Confining the equilibrium size of ¹A₁g in two electrons on eight charges 1/4 (cube)

Two electrons move in the continuum around fixed point charges: X(1), X(2), X(3) and X(4) go round the base of a cube of edge R, and X(5), X(6), X(7) and X(8) lie above them in that order. In atomic units Ĥ = h₁ + h₂ + 1/r₁₂ + C/R, with h = −∇²/2 − (1/4)/r_X(1) − (1/4)/r_X(2) − (1/4)/r_X(3) − (1/4)/r_X(4) − (1/4)/r_X(5) − (1/4)/r_X(6) − (1/4)/r_X(7) − (1/4)/r_X(8). Here C/R is the centres' exact repulsion, so C is 12·(1/16)/1 + 12·(1/16)/1.414 + 4·(1/16)/1.732 ≈ 1.425. The point group is Oh, with X(1) at (0.50, −0.50, 0.50)R and the others placed by symmetry. E(R) is the lowest level in ¹A₁g (totally symmetric). Where is its minimum, with the shape held fixed?

Bounds are rounded outwards (lower ones down, upper ones up), C is rounded down in the bound for small R, and each chord's constant term comes from its rounded slope. Gaps and the percentage come from the printed numbers, and the gaps are rounded up.

At each size, h is replaced by certified lower bounds on its levels, and 1/r₁₂ by the smaller (Q r₁₂ Q)⁻¹ on a set Q of orbital pairs. That is Bazley's lower bound on E, and it also gives a ρ below the next level. A normalized ψ of K correlated Gaussians gives the upper bound λ, with residual r = (Ĥ − λ)ψ. For a shift c that makes Ĥ + c positive, (Ĥ − E)(Ĥ − ρ)/(Ĥ + c) ≥ 0. This weighted form of Temple's inequality puts E within the gap μ(ρ + c)/(ρ − λ) of λ, for a certified μ ≥ ⟨r|(Ĥ + c)⁻¹|r⟩, rounded up far enough to cover the rounding of λ. An uncertified scan with a small basis locates the well and guides the choice of sizes. At R = 2.02, where ρ = −0.201 and c = 1.325:

K | λ | weighted gap
8 | −0.36346 | 0.000335·1.124/0.16246 ≤ 0.00232
16 | −0.363581 | 3.30×10⁻⁵·1.124/0.162581 ≤ 0.000229
32 | −0.3635925 | 3.93×10⁻⁶·1.124/0.1625925 ≤ 0.0000272

The well's lowest upper bound is U = −0.3635925, at R = 2.02. Other sizes, each with its own c, can do with fewer Gaussians where they lie well above that:

R | Bazley | ρ | K | λ | weighted gap | best lower bound L | seconds
0.6 | 0.3262 | 0.817 | 8 | 0.34843 | 0.000766·3.143/0.46857 ≤ 0.00514 | 0.34329 | 21
1.35 | −0.3303 | −0.032 | 8 | −0.31684 | 0.000420·1.563/0.28484 ≤ 0.00231 | −0.31915 | 21
1.88 | −0.3702 | −0.187 | 32 | −0.3624101 | 2.90×10⁻⁶·1.186/0.1754101 ≤ 0.0000197 | −0.3624298 | 87
1.99 | −0.3706 | −0.199 | 32 | −0.3635436 | 3.07×10⁻⁶·1.136/0.1645436 ≤ 0.0000212 | −0.3635648 | 80
2.02 | −0.3713 | −0.201 | 32 | −0.3635925 | 3.93×10⁻⁶·1.124/0.1625925 ≤ 0.0000272 | −0.3636197 | 84
2.05 | −0.3702 | −0.204 | 32 | −0.3635454 | 2.69×10⁻⁶·1.092/0.1595454 ≤ 0.0000185 | −0.3635639 | 83
2.18 | −0.3715 | −0.213 | 32 | −0.3623844 | 3.13×10⁻⁶·1.044/0.1493844 ≤ 0.0000219 | −0.3624063 | 85
3.1 | −0.3374 | −0.237 | 8 | −0.33353 | 0.000277·0.664/0.09653 ≤ 0.00191 | −0.33544 | 24
6.5 | −0.2286 | −0.204 | 8 | −0.22804 | 0.000268·0.307/0.02404 ≤ 0.00343 | −0.2286 | 22
14 | −0.1522 | −0.153 | 8 | −0.136 | no bound | −0.1522 | 16

Scaling lengths by R turns R²Ĥ into a kinetic energy plus R times a fixed potential, so R²E is concave and lies above its chords. Between sizes a and b, R²(E − U) is therefore at least its own chord less |U|(R − a)(b − R). Give each size with L > U the reach w = R√((L − U)/|U|), rounded down. By Cauchy–Schwarz, E stays above U between two sizes whose reaches add up to more than the step between them:

R | L − U | w | w + next w, against the step
0.6 | 0.7068825 | 0.836 | 1.307 > 0.75
1.35 | 0.0444425 | 0.471 | 0.577 > 0.53
1.88 | 0.0011627 | 0.106 | 0.1233 > 0.11
1.99 | 0.0000277 | 0.0173 | —
2.02 | −0.0000272 | no reach | —
2.05 | 0.0000286 | 0.0181 | 0.1421 > 0.13
2.18 | 0.0011862 | 0.124 | 0.986 > 0.92
3.1 | 0.0281525 | 0.862 | 4.822 > 3.4
6.5 | 0.1349925 | 3.96 | 14.56 > 7.5
14 | 0.2113925 | 10.6 | —

For small R, uniting the centres and dropping the electrons' repulsion (1s², charge 2) gives E ≥ −4 + 1.4246/R, which is at least 0.74 up to R = 0.3. Its reach there is 0.522, and 1.358 > 0.3 joins it to R = 0.6. For large R, the lowest level of h is above −0.1518 at R = 14 and never falls on stretching (Lieb and Simon), so from there on E ≥ −0.3036 > U. Over all R, then, E is lowest between R = 1.99 and 2.05 (±1.5%). The chords there, rounded down to R²E ≥ 1.4763174 − 1.4653620R and 1.4899596 − 1.4721156R, keep E above −0.363622 and −0.363622, so that minimum is in [−0.363622, −0.3635925]. Bazley's bounds alone first exceed U at R = 1.35 and 3.1, going outwards.